Quantum free energy of a crystal with the Heusler structure at T = 1/4

An infinite crystal has lattice vectors (0, 2, 2), (2, 0, 2) and (2, 2, 0), with A of mass 4 at (0, 0, 0), B of mass 1 at (1, 1, 1), (3, 3, 3) and C of mass 8 at (2, 2, 2). Each pair along a unit vector n has energy ½κ(n·(u − u′))² in its displacements, with κ = 3 at distance √3 and κ = 1 at distance 2. With ħ and Boltzmann's constant 1, bound W, the excess of the quantum over the classical free energy per mode.

Bounds are rounded outwards (lower ones down, upper ones up), and the gaps between them come from the printed numbers.

W is the mean of g = T ln(sinh y/y), y = 2√x, over the eigenvalues x = ω² of D, the matrix of force constants with each row divided by the mass of its site. As a sum of T ln(1 + x/ν²) over Matsubara frequencies ν, g(x) has derivatives of alternating sign. Since (a − b)² ≤ 2a² + 2b² for each spring, x is at most twice the highest ω² of one atom with the rest clamped, so x ≤ 20.

Site A has eight springs of 3 to mass 1 and six springs of 1 to mass 8, so its own block of D has eigenvalues 5/2, 5/2, 5/2 and it adds to tr D² 3×(5/2)² + 8×9/4 + 6×1/32 = 591/16.
Each of the two sites B has four springs of 3 to mass 8, four springs of 3 to mass 4 and six springs of 1 to mass 1, so its own block of D has eigenvalues 10, 10, 10 and it adds to tr D² 3×10² + 4×9/8 + 4×9/4 + 6×1 = 639/2.
Site C has eight springs of 3 to mass 1 and six springs of 1 to mass 4, so its own block of D has eigenvalues 5/4, 5/4, 5/4 and it adds to tr D² 3×(5/4)² + 8×9/8 + 6×1/32 = 111/8.

For k = 0, 1, …, the moments mₖ = ⟨xᵏ⟩ begin 1, 95/16, 3679/64, 79201/128, 109965/16, 636764745/8192. The means of (20 − x)xᵏ begin 225/16, 3921/64, 67959/128, 176075/32, 489276855/8192.

A Gauss, Radau or Lobatto rule replaces the spectrum by a few weighted nodes with the same moments up to order K, fixing none, one or both ends of x's range as nodes. The others are the roots of a polynomial that is orthogonal under the weight which vanishes at those ends. The rule integrates a Hermite interpolant of g, whose remainder has one sign, so rules with a node at 0 give lower bounds and the others upper bounds.
K = 1: Lobatto gives (45/64) g(0) + (19/64) g(20), so W ≥ 0.449.
   Gauss gives g(95/16), so W ≤ 0.650.
K = 2: Radau gives 0.3867 g(0) + 0.6133 g(3679/380), so W ≥ 0.567.
   Radau gives 0.8989 g(1307/300) + 0.10105 g(20) ≈ 0.4612 + 0.1531, so W ≤ 0.615.
K = 3: Lobatto gives 0.3496 g(0) + 0.6238 g(8.666) + 0.02660 g(20) ≈ 0 + 0.5336 + 0.0403, so W ≥ 0.573.
   Gauss, from the roots of 30352x² − 378804x + 504383, gives 0.53203 g(1.5156) + 0.467968 g(10.9648) ≈ 0.11448 + 0.47253, so W ≤ 0.588.
K = 4: Radau, from the roots of x² − 14.18007x + 33.07364, gives 0.1924 g(0) + 0.3783 g(2.943) + 0.429318 g(11.2367) ≈ 0 + 0.1422 + 0.4409, so W ≥ 0.5831.
   Radau, from the roots of x² − 12.0798x + 14.8727, gives 0.5147 g(1.391) + 0.48167 g(10.688) + 0.003654 g(20) ≈ 0.1028 + 0.4778 + 0.0055, so W ≤ 0.5861.

Gaps are relative to the last row's midpoint, W ≈ 0.585, and some odd K are skipped.
K | W ≥ | W ≤ | gap/W
5 | 0.5841 | 0.5854 | 0.22%
6 | 0.58502 | 0.58529 | 0.046%
7 | 0.585051 | 0.585139 | 0.015%
8 | 0.585090 | 0.585126 | 0.0062%
10 | 0.5851114 | 0.5851139 | 0.00043%
12 | 0.58511229 | 0.58511279 | 8.5×10⁻⁵%
These rules and 12 exact moments took 2 s. The Wigner–Kirkwood series begins 95/96 − 3679/2880 + 79201/22680 − 7331/630 ≈ −8.432, with growing terms. At K = 8, knowing only x ≤ 40 gives W ≤ 0.585132, and having no ceiling W ≤ 0.585139, which multiply the gap by 1.2 and 1.4.

The derivatives of √x alternate too, so the K = 12 rules put the zero-point energy per mode at 1.0911 ≤ ⟨ω⟩/2 ≤ 1.0926.